Anderson's cluster bound for the five-state quantum Potts model on the infinite chain

Each site is bonded to its two nearest neighbours. Each site has one of five colours. A bond with equal colours has energy J, and each change of one site's colour has amplitude −h. Enclose the ground-state energy per site, e₀, for
  (a) J = −5; h = 1
  (b) J = −5; h = 2
  (c) J = −5; h = 3

Bounds are rounded outwards (lower ones down, upper ones up). Percentages come from the rounded numbers as printed.

(a) The lattice contains an open chain of three sites, with bonds 1–2, 2–3. Let K be the same model on this cluster, with J = −15; h = 4 on site 2 and 1 elsewhere. Its couplings total ΣJ = −30, Σh = 6, which is what H has for 6 sites, counting half of each bond at a site. The lattice's symmetries reach every site and every bond, so all copies of K add up to a multiple of H. Hence e₀ is at least K's lowest level divided by that number of sites.

No off-diagonal element is positive, so by Perron–Frobenius some ground state is nonnegative and has every symmetry. Up to the site permutation (1 3), and renaming the colours, the amplitudes (with their weights) are ψ₁ on AAA (5), ψ₂ on AAB (40), ψ₃ on ABA (20), ψ₄ on ABC (60). The weight w counts the configurations that share an amplitude. K is symmetric for the squared norm Σ wψ², and ⟨K⟩ = Σ wψ(Kψ)/Σ wψ². On the amplitudes, K acts as
  (Kψ)₁ = −30ψ₁ − 8ψ₂ − 16ψ₃
  (Kψ)₂ = −ψ₁ − 22ψ₂ − ψ₃ − 15ψ₄
  (Kψ)₃ = −4ψ₁ − 2ψ₂ − 12ψ₃ − 6ψ₄
  (Kψ)₄ = −10ψ₂ − 2ψ₃ − 12ψ₄
For any positive ψ, the lowest level is a weighted average of the entry-by-entry ratios Kψ/ψ, as the overlap of ψ with that nonnegative ground state shows. So the least ratio is a lower bound (Barta). ψ = (94, 21, 21, 11) gives Kψ = (−3324, −742, −736, −384), so e₀ ≥ (−1662/47)/6 = −277/47 ≥ −5.8937.

For an upper bound, give every site the unnormalized amplitudes (7, 1, 1, 1, 1). Two colours agree with probability 2405/2809, and the operator that sums all changes of a site's colour has the mean 68/53. With 1 bond per site, e₀ ≤ −5·(2405/2809) − 68/53 ≤ −5.5639.

Hence −5.8937 ≤ e₀ ≤ −5.5639, a gap of 7.2% of the trial energy's depth below the spectrum's mean (at −1).

(b) The lattice contains an open chain of four sites, with bonds 1–2, 2–3, 3–4. Let K be the same model on this cluster, with J = −10; h = 1 on sites 1, 4 and 5 elsewhere. Its couplings total ΣJ = −30, Σh = 12, which is what H has for 6 sites.

Up to the site permutation (1 4)(2 3), and renaming the colours, the amplitudes (with their weights) are ψ₁ on AAAA (5), ψ₂ on AAAB (40), ψ₃ on AABA (40), ψ₄ on AABB (20), ψ₅ on AABC (120), ψ₆ on ABAB (20), ψ₇ on ABAC (120), ψ₈ on ABBA (20), ψ₉ on ABBC (60), ψ₁₀ on ABCA (60), ψ₁₁ on ABCD (120). Now
  (Kψ)₁ = −30ψ₁ − 8ψ₂ − 40ψ₃
  (Kψ)₂ = −ψ₁ − 23ψ₂ − 5ψ₄ − 15ψ₅ − 5ψ₆ − 15ψ₇ − ψ₈ − 3ψ₉
  (Kψ)₃ = −5ψ₁ − 25ψ₃ − ψ₄ − 3ψ₅ − ψ₆ − 3ψ₇ − 5ψ₈ − 15ψ₁₀
  (Kψ)₄ = −10ψ₂ − 2ψ₃ − 20ψ₄ − 36ψ₅
  (Kψ)₅ = −5ψ₂ − ψ₃ − 6ψ₄ − 22ψ₅ − 6ψ₇ − 5ψ₉ − ψ₁₀ − 12ψ₁₁
  (Kψ)₆ = −10ψ₂ − 2ψ₃ − 36ψ₇
  (Kψ)₇ = −5ψ₂ − ψ₃ − 6ψ₅ − 6ψ₆ − 12ψ₇ − 5ψ₉ − ψ₁₀ − 12ψ₁₁
  (Kψ)₈ = −2ψ₂ − 10ψ₃ − 10ψ₈ − 6ψ₉ − 30ψ₁₀
  (Kψ)₉ = −2ψ₂ − 10ψ₅ − 10ψ₇ − 2ψ₈ − 14ψ₉ − 20ψ₁₁
  (Kψ)₁₀ = −10ψ₃ − 2ψ₅ − 2ψ₇ − 10ψ₈ − 20ψ₁₀ − 4ψ₁₁
  (Kψ)₁₁ = −12ψ₅ − 12ψ₇ − 10ψ₉ − 2ψ₁₀ − 12ψ₁₁
ψ = (94, 59, 49, 66, 46, 34, 33, 40, 39, 33, 32) gives Kψ = (−5252, −3293, −2727, −3664, −2562, −1876, −1832, −2232, −2174, −1836, −1788), so e₀ ≥ (−447/8)/6 = −149/16 = −9.3125.

For an upper bound, give every site the unnormalized amplitudes (1, 1, 1, 1, 1). Two colours agree with probability 1/5, and the operator that sums all changes of a site's colour has the mean 4. With 1 bond per site, e₀ ≤ −5·(1/5) − 2·4 = −9.

Hence −9.3125 ≤ e₀ ≤ −9, a gap of 3.9% of the trial energy's depth below the spectrum's mean (at −1).

(c) The lattice contains an open chain of four sites, with bonds 1–2, 2–3, 3–4. Let K be the same model on this cluster, with J = −10; h = 3 on sites 1, 4 and 6 elsewhere. Its couplings total ΣJ = −30, Σh = 18, which is what H has for 6 sites.

Now
  (Kψ)₁ = −30ψ₁ − 24ψ₂ − 48ψ₃
  (Kψ)₂ = −3ψ₁ − 29ψ₂ − 6ψ₄ − 18ψ₅ − 6ψ₆ − 18ψ₇ − 3ψ₈ − 9ψ₉
  (Kψ)₃ = −6ψ₁ − 28ψ₃ − 3ψ₄ − 9ψ₅ − 3ψ₆ − 9ψ₇ − 6ψ₈ − 18ψ₁₀
  (Kψ)₄ = −12ψ₂ − 6ψ₃ − 20ψ₄ − 54ψ₅
  (Kψ)₅ = −6ψ₂ − 3ψ₃ − 9ψ₄ − 28ψ₅ − 9ψ₇ − 6ψ₉ − 3ψ₁₀ − 18ψ₁₁
  (Kψ)₆ = −12ψ₂ − 6ψ₃ − 54ψ₇
  (Kψ)₇ = −6ψ₂ − 3ψ₃ − 9ψ₅ − 9ψ₆ − 18ψ₇ − 6ψ₉ − 3ψ₁₀ − 18ψ₁₁
  (Kψ)₈ = −6ψ₂ − 12ψ₃ − 10ψ₈ − 18ψ₉ − 36ψ₁₀
  (Kψ)₉ = −6ψ₂ − 12ψ₅ − 12ψ₇ − 6ψ₈ − 22ψ₉ − 24ψ₁₁
  (Kψ)₁₀ = −12ψ₃ − 6ψ₅ − 6ψ₇ − 12ψ₈ − 24ψ₁₀ − 12ψ₁₁
  (Kψ)₁₁ = −18ψ₅ − 18ψ₇ − 12ψ₉ − 6ψ₁₀ − 18ψ₁₁
ψ = (99, 76, 63, 79, 62, 51, 50, 58, 58, 49, 49) gives Kψ = (−7818, −5993, −4986, −6218, −4919, −3990, −3939, −4600, −4600, −3888, −3888), so e₀ ≥ (−3888/49)/6 = −648/49 ≥ −13.2245.

For an upper bound, give every site the unnormalized amplitudes (1, 1, 1, 1, 1). Two colours agree with probability 1/5, and the operator that sums all changes of a site's colour has the mean 4. With 1 bond per site, e₀ ≤ −5·(1/5) − 3·4 = −13.

Hence −13.2245 ≤ e₀ ≤ −13, a gap of 1.9% of the trial energy's depth below the spectrum's mean (at −1).